A two-electron GaN quantum dot in a magnetic field

Two electrons move in a continuous plane with ħω₀ = 1 meV of parabolic confinement and a perpendicular field of 2 T. GaN is modelled by one band with m* = 0.2, dielectric constant 9.5 and |g*| = 2, taking 1 hartree = 27211.4 meV and μ_B = 0.057884 meV/T as exact. Is the ground state a singlet or a triplet?

Bounds on ε, on energies and on the fields at which levels change order are rounded outwards (lower ones down, upper ones up). Percentages come from the printed bounds.

In meV, ½ħω_c = 0.057884 × 2/0.2 = 0.5788400, ħω = √(1² + 0.5788400²) = 1.155446, and the effective hartree is 27211.4 × 0.2/9.5² = 60.30227. So the relative motion is p² + r²/4 + λ/r with λ = √(60.30227/1.155446) = 7.224237. If λ/r raises its lowest level of angular momentum m by ε, the energy is 1.155446(2 + m + ε) − 0.5788400m, less 2 × 0.057884 × 2 = 0.231536 for the triplets of odd m. Only m ≥ 0 can win.

In the free state, Bazley gives ε ≥ min(λ/⟨r⟩, 2), and first order ε ≤ λ⟨r⟩/(2m + 1). The tangent 1/r ≥ 3/2a − r²/2a³ leaves an oscillator.
m | ⟨r⟩ | Bazley | a | tangent | first order
0 | √(π/2) | 2.000 | 2.5 | 4.3345 + 1(√0.0753 − 1), so 3.608 | 9.055
1 | (3/2)√(π/2) | 2.000 | 2.7 | 4.0135 + 2(√0.2659 − 1), so 3.044 | 4.528
2 | (15/8)√(π/2) | 2.000 | 3 | 3.6121 + 3(√0.4649 − 1), so 2.657 | 3.396
3 | (35/16)√(π/2) | 2.000 | 3.2 | 3.3864 + 4(√0.5591 − 1), so 2.377 | 2.830

Now let f be that state times n powers of r. Rayleigh–Ritz gives upper bounds, and the inner projection λ/r ≥ λ|g⟩⟨g|r|g⟩⁻¹⟨g|, on the functions g = (free Hamiltonian − energy)f, gives lower ones.
m | at λ = 0 | simple bounds | n = 8
0 | 2.311 | [6.479, 12.774] | [7.28404, 7.28405]
1 | 2.656 | [6.173, 7.888] | [6.68311, 6.68312]
2 | 3.464 | [6.534, 7.388] | [6.87336, 6.87337]
3 | 3.809 | [6.555, 7.080] | [6.79781, 6.79782]
The tangent at a = 3.5 puts m = 4 above 6.890 even with the Zeeman term, and rises by about 0.36 for each further m. So the ground state is the m = 1 triplet, with the m = 2 singlet 0.19024 to 0.19026 meV higher. Of the listed m, the simple bounds would leave m = 0, 1, 2 and 3 open.

The first five m have these energies at other fields, where a higher m may lie lower.
B (T) | ħω | λ | m = 0 | m = 1 | m = 2 | m = 3 | m = 4
0 | √(1 + 0²) = 1.000 | 7.765 | [6.524, 6.525] | [6.696, 6.697] | [7.144, 7.145] | [7.764, 7.765] | [8.487, 8.488]
0.5 | √(1 + 0.14471²) = 1.0104 | 7.725 | [6.575, 6.576] | [6.548, 6.549] | [6.915, 6.916] | [7.339, 7.340] | [7.984, 7.985]
1 | √(1 + 0.2894²) = 1.041 | 7.611 | [6.727, 6.728] | [6.503, 6.504] | [6.801, 6.802] | [7.046, 7.047] | [7.629, 7.630]
3 | √(1 + 0.86826²) = 1.3243 | 6.748 | [8.085, 8.086] | [7.122, 7.123] | [7.238, 7.239] | [6.886, 6.887] | [7.358, 7.359]
4 | √(1 + 1.158²) = 1.530 | 6.278 | [9.033, 9.034] | [7.718, 7.719] | [7.787, 7.788] | [7.187, 7.188] | [7.661, 7.662]
6 | √(1 + 1.737²) = 2.004 | 5.486 | [11.131, 11.132] | [9.140, 9.141] | [9.163, 9.164] | [8.128, 8.129] | [8.663, 8.664]

These selected pairs of levels provably change order:
m | n | between (T) | width/upper end | time
0 and 1 | 2 | not resolved | – | –
0 and 1 | 3 | 0.25 and 1.54 | 84% | 0.40 s
0 and 1 | 4 | 0.4250 and 0.4345 | 2.2% | 0.23 s
0 and 1 | 6 | 0.42989 and 0.42990 | 0.0023% | 0.17 s
1 and 3 | 8 | 2.30674 and 2.30675 | 0.00043% | 0.24 s